Ising network of six spins with a staggered mode

With Pauli matrices X, Y, Z, and no cut-off on the quanta, whose energy is the unit,
H = h + a†a + gV(a + a†), g = 0.4,
h = X₁ + X₂ + X₃ + X₄ + X₅ + X₆ + 0.5(Z₁Z₂ + Z₁Z₅ + Z₂Z₃ + Z₂Z₄ + Z₂Z₅ + Z₂Z₆ + Z₃Z₄ + Z₃Z₅ + Z₄Z₅ + Z₅Z₆),
V = Z₁ − Z₂ + Z₃ + Z₄ − Z₅ + Z₆.
Enclose the lowest energy E.

Bounds are rounded outwards (lower ones down, upper ones up). Gaps come from the printed numbers.

h has the lowest level −6.481. With |A|² = A†A, dropping |a + gV|² leaves h − 0.16V² ≥ −9.988, where
V² = 6 − 2(Z₁Z₂ − Z₁Z₃ − Z₁Z₄ + Z₁Z₅ − Z₁Z₆ + Z₂Z₃ + Z₂Z₄ − Z₂Z₅ + Z₂Z₆ − Z₃Z₄ + Z₃Z₅ − Z₃Z₆ + Z₄Z₅ − Z₄Z₆ + Z₅Z₆).
The bound ignores the commutators
C = [h, V] = −2i(Y₁ − Y₂ + Y₃ + Y₄ − Y₅ + Y₆),
D = [V, C] = −4(X₁ + X₂ + X₃ + X₄ + X₅ + X₆),
C†C = 24 − 8(Y₁Y₂ − Y₁Y₃ − Y₁Y₄ + Y₁Y₅ − Y₁Y₆ + Y₂Y₃ + Y₂Y₄ − Y₂Y₅ + Y₂Y₆ − Y₃Y₄ + Y₃Y₅ − Y₃Y₆ + Y₄Y₅ − Y₄Y₆ + Y₅Y₆).

Eigenstates have ⟨[H, Va]⟩ = ⟨(C − V)a − gV²⟩ = 0. Adding cg times this and its adjoint turns the square into |a + g(1 − c)V − gcC|², and leaves h − g²[(1 + c²)V² − c(1 − c)D + c²C†C]. Its lowest level, a lower bound on E for any c, is at least −9.948 at c = 0.03, −9.931 at 0.05, −9.924 at 0.1, −9.971 at 0.15 and −10.075 at 0.2 (near the best of eleven values tried, 20 ms in all). For c = 0.1 the operator is
h − 0.1616V² + 0.0144D − 0.0016C†C = −1.008 + 0.9424(X₁ + X₂ + X₃ + X₄ + X₅ + X₆) + 0.0128(Y₁Y₂ − Y₁Y₃ − Y₁Y₄ + Y₁Y₅ − Y₁Y₆ + Y₂Y₃ + Y₂Y₄ − Y₂Y₅ + Y₂Y₆ − Y₃Y₄ + Y₃Y₅ − Y₃Y₆ + Y₄Y₅ − Y₄Y₆ + Y₅Y₆) + 0.8232(Z₁Z₂ + Z₁Z₅ + Z₂Z₃ + Z₂Z₄ + Z₂Z₆ + Z₃Z₅ + Z₄Z₅ + Z₅Z₆) − 0.3232(Z₁Z₃ + Z₁Z₄ + Z₁Z₆ + Z₃Z₆ + Z₄Z₆) + 0.1768(Z₂Z₅ + Z₃Z₄).

The adiabatic bound works with the coordinate q = (a + a†)/2 instead. The zero-point energy of an oscillator of frequency κ gives a†a ≥ (1 − κ²)q² − (1 − κ)/2, and what is left can be minimized at each q. The lowest level of h + 0.8qV is concave in q, so it lies above its chords, and its slope is at most 4.8 in size. At q = 0, ±0.4, …, ±2.8 it is at least −6.482, −7.271, −8.689, −10.296, −11.997, −13.753, −15.546, −17.365. With κ = 0.05 the worst piece is −4.788 − 4.4825q + 0.9975q² − 0.475, at q ≈ 2.247, so E ≥ −10.299. A finer and wider grid gives −10.296 at κ = 0.05, and a coherent state at q = 2.2 gives E ≤ −9.805.

Ritz gives −7.276 with 1 quantum, −7.957 with 2, −8.903 with 4, −9.668 with 8 and −9.82793 with 16. From below, E ≥ x if every 64×64 pivot Fₙ = h + n − x − (n + 1)g²VFₙ₊₁⁻¹V is positive, where a completed square shows Fₙ ≥ n/2 for large n. With that and Ritz at 40 quanta, E is in [−9.8281915, −9.8281914] (0.2 s). Relative to the shift from h's level (≈ 3.35) the gaps are 4.8% (square), 2.9% (commutator) and 14% (adiabatic).

uncertified means | h | V² | D | C†C
lowest level at c = 0 | −5.10 | 30.52 | 10.36 | 17.15
at c = 0.1 | −4.96 | 31.40 | 9.45 | 18.85
Ritz state, with ⟨a†a⟩ ≈ 5.0 | −4.79 | 32.07 | 8.56 | 23.35

As g varies, with the lower bounds on the left:
g | square | commutator (c) | adiabatic (κ) | E | coherent state
0.1 | −6.596 | −6.569 (0.25) | −6.597 (0.8) | [−6.540, −6.539] | −6.481
0.2 | −7.017 | −6.930 (0.2) | −7.044 (0.3) | [−6.802, −6.801] | −6.630
0.3 | −8.036 | −7.939 (0.15) | −8.213 (0.1) | [−7.782, −7.781] | −7.735
0.4 | −9.988 | −9.924 (0.1) | −10.296 (0.05) | [−9.829, −9.828] | −9.805
0.6 | −16.622 | −16.586 (0.05) | −17.028 (0) | [−16.535, −16.534] | −16.526
0.8 | −26.448 | −26.423 (0.02) | −26.887 (0) | [−26.390, −26.389] | −26.386